An SU(N) antiferromagnet on a graph of six sites and eight bonds

Each site has one of N colours A, B, …, and Pᵢⱼ swaps two sites. Enclose the lowest eigenvalue E₀ of
  (a) H = P₁₂ + P₁₃ + P₂₃ + P₂₄ + P₃₅ + P₃₆ + P₄₆ + P₅₆, with N = 3
  (b) H = P₁₂ + 4P₁₃ + 4P₂₃ + 4P₂₄ + 4P₃₅ + 4P₃₆ + 4P₄₆ + P₅₆, with N = 3
  (c) H = 4P₁₂ + P₁₃ + P₂₃ + 3P₂₄ + P₃₅ + P₃₆ + 3P₄₆ + 4P₅₆, with N = 3
  (d) H = 4P₁₂ + P₁₃ + 2P₂₃ + 2P₂₄ + P₃₅ + 2P₃₆ + 2P₄₆ + 4P₅₆, with N = 3

Bounds are rounded outwards (lower ones down, upper ones up). Percentages come from the rounded numbers as printed.

(a) Each swap is ±1, so E₀ ≥ −8. A group of sites is classified by Young diagrams of at most N rows, written by their row lengths. The sum of the swaps of a new site with the group equals the content of the new box, its column minus its row (Jucys and Murphy). Too few colours forbid the lowest contents. Split H into the left sides of
  P₁₃ + P₂₃ + P₃₅ ≥ −2: site 3's box has content at least 1 − N = −2
  P₃₆ + P₄₆ + P₅₆ ≥ −2: site 6's box has content at least −2
  P₁₂ + P₂₄ ≥ −2
So E₀ ≥ −6.

For an upper bound, take the antisymmetric states of colours ABC on sites 1, 2 and 3; ABC on sites 4, 5 and 6. A swap is −1 within a group, and between groups its mean is the chance that the two colours agree. So ⟨H⟩ = −1 − 1 − 1 + 1/3 + 1/3 + 1/3 − 1 − 1 = −4.

Hence −6 ≤ E₀ ≤ −4, a gap of 30% of the trial energy's depth below the spectrum's mean (at 8/3). Numerically (uncertified) E₀ ≈ −5.1055, so the upper bound has 55% of the slack.

(b) Each swap is ±1, so E₀ ≥ −26. The swaps of two new sites with a group add up to their two contents minus their own swap, which must be 1 if their boxes share a row and −1 if they share a column. Split H into the left sides of
  P₂₃ + P₂₄ + P₃₆ + P₄₆ ≥ −2: adding 2 and 6 to {3, 4} gives at least 1 − 2 − 1 from (1, 1), −1 + 0 − 1 from (2)
  P₁₂ + P₂₃ + P₂₄ ≥ −2: site 2's box has content at least −2
  2(P₁₃ + P₂₃ + P₃₅) ≥ −4: site 3's box has content at least −2
  2(P₁₃ + P₃₅ + P₃₆) ≥ −4: site 3's box has content at least −2
  P₃₆ + P₄₆ + P₅₆ ≥ −2: site 6's box has content at least −2
  2P₂₄ + 2P₄₆ ≥ −4
The shared terms add up: 2 + 1 + 1 = 4 for P₂₄, P₄₆; 1 + 1 + 2 = 4 for P₂₃; 1 + 2 + 1 = 4 for P₃₆; 2 + 2 = 4 for P₁₃, P₃₅. So E₀ ≥ −18.

For an upper bound, take the antisymmetric states of colours ABC on sites 1, 3 and 5; ABC on sites 2, 4 and 6. So ⟨H⟩ = 1/3 + 4·(−1) + 4·(1/3) + 4·(−1) + 4·(−1) + 4·(1/3) + 4·(−1) + 1/3 = −38/3 ≤ −12.6666.

Hence −18 ≤ E₀ ≤ −12.6666, a gap of 25% of the trial energy's depth below the spectrum's mean (at 26/3). Numerically E₀ ≈ −14.8140, so the lower bound has 60% of the slack.

(c) Each swap is ±1, so E₀ ≥ −18. Split H into the left sides of
  P₁₃ + P₂₃ + P₃₅ ≥ −2: site 3's box has content at least −2
  P₃₆ + P₄₆ + P₅₆ ≥ −2: site 6's box has content at least −2
  4P₁₂ + 3P₂₄ + 2P₄₆ + 3P₅₆ ≥ −12
Here 2 + 1 = 3 for P₄₆; 3 + 1 = 4 for P₅₆. So E₀ ≥ −16.

For an upper bound, take the antisymmetric states of colours ABC on sites 1, 2 and 3; ABC on sites 4, 5 and 6. So ⟨H⟩ = 4·(−1) − 1 − 1 + 3·(1/3) + 1/3 + 1/3 + 3·(−1) + 4·(−1) = −34/3 ≤ −11.3333.

Hence −16 ≤ E₀ ≤ −11.3333, a gap of 27% of the trial energy's depth below the spectrum's mean (at 6). Numerically E₀ ≈ −13.3590, so the lower bound has 57% of the slack.

(d) Each swap is ±1, so E₀ ≥ −18. Split H into the left sides of
  P₁₂ + P₂₃ + P₂₄ ≥ −2: site 2's box has content at least −2
  P₁₃ + P₂₃ + P₃₅ ≥ −2: site 3's box has content at least −2
  2(P₃₆ + P₄₆ + P₅₆) ≥ −4: site 6's box has content at least −2
  3P₁₂ + P₂₄ + 2P₅₆ ≥ −6
Here 3 + 1 = 4 for P₁₂; 1 + 1 = 2 for P₂₄, P₂₃; 2 + 2 = 4 for P₅₆. So E₀ ≥ −14.

For an upper bound, take the antisymmetric states of colours ABC on sites 1, 2 and 3; ABC on sites 4, 5 and 6. So ⟨H⟩ = 4·(−1) − 1 + 2·(−1) + 2·(1/3) + 1/3 + 2·(1/3) + 2·(−1) + 4·(−1) = −34/3 ≤ −11.3333.

Hence −14 ≤ E₀ ≤ −11.3333, a gap of 15% of the trial energy's depth below the spectrum's mean (at 6). Numerically E₀ ≈ −13.0386, so the upper bound has 64% of the slack.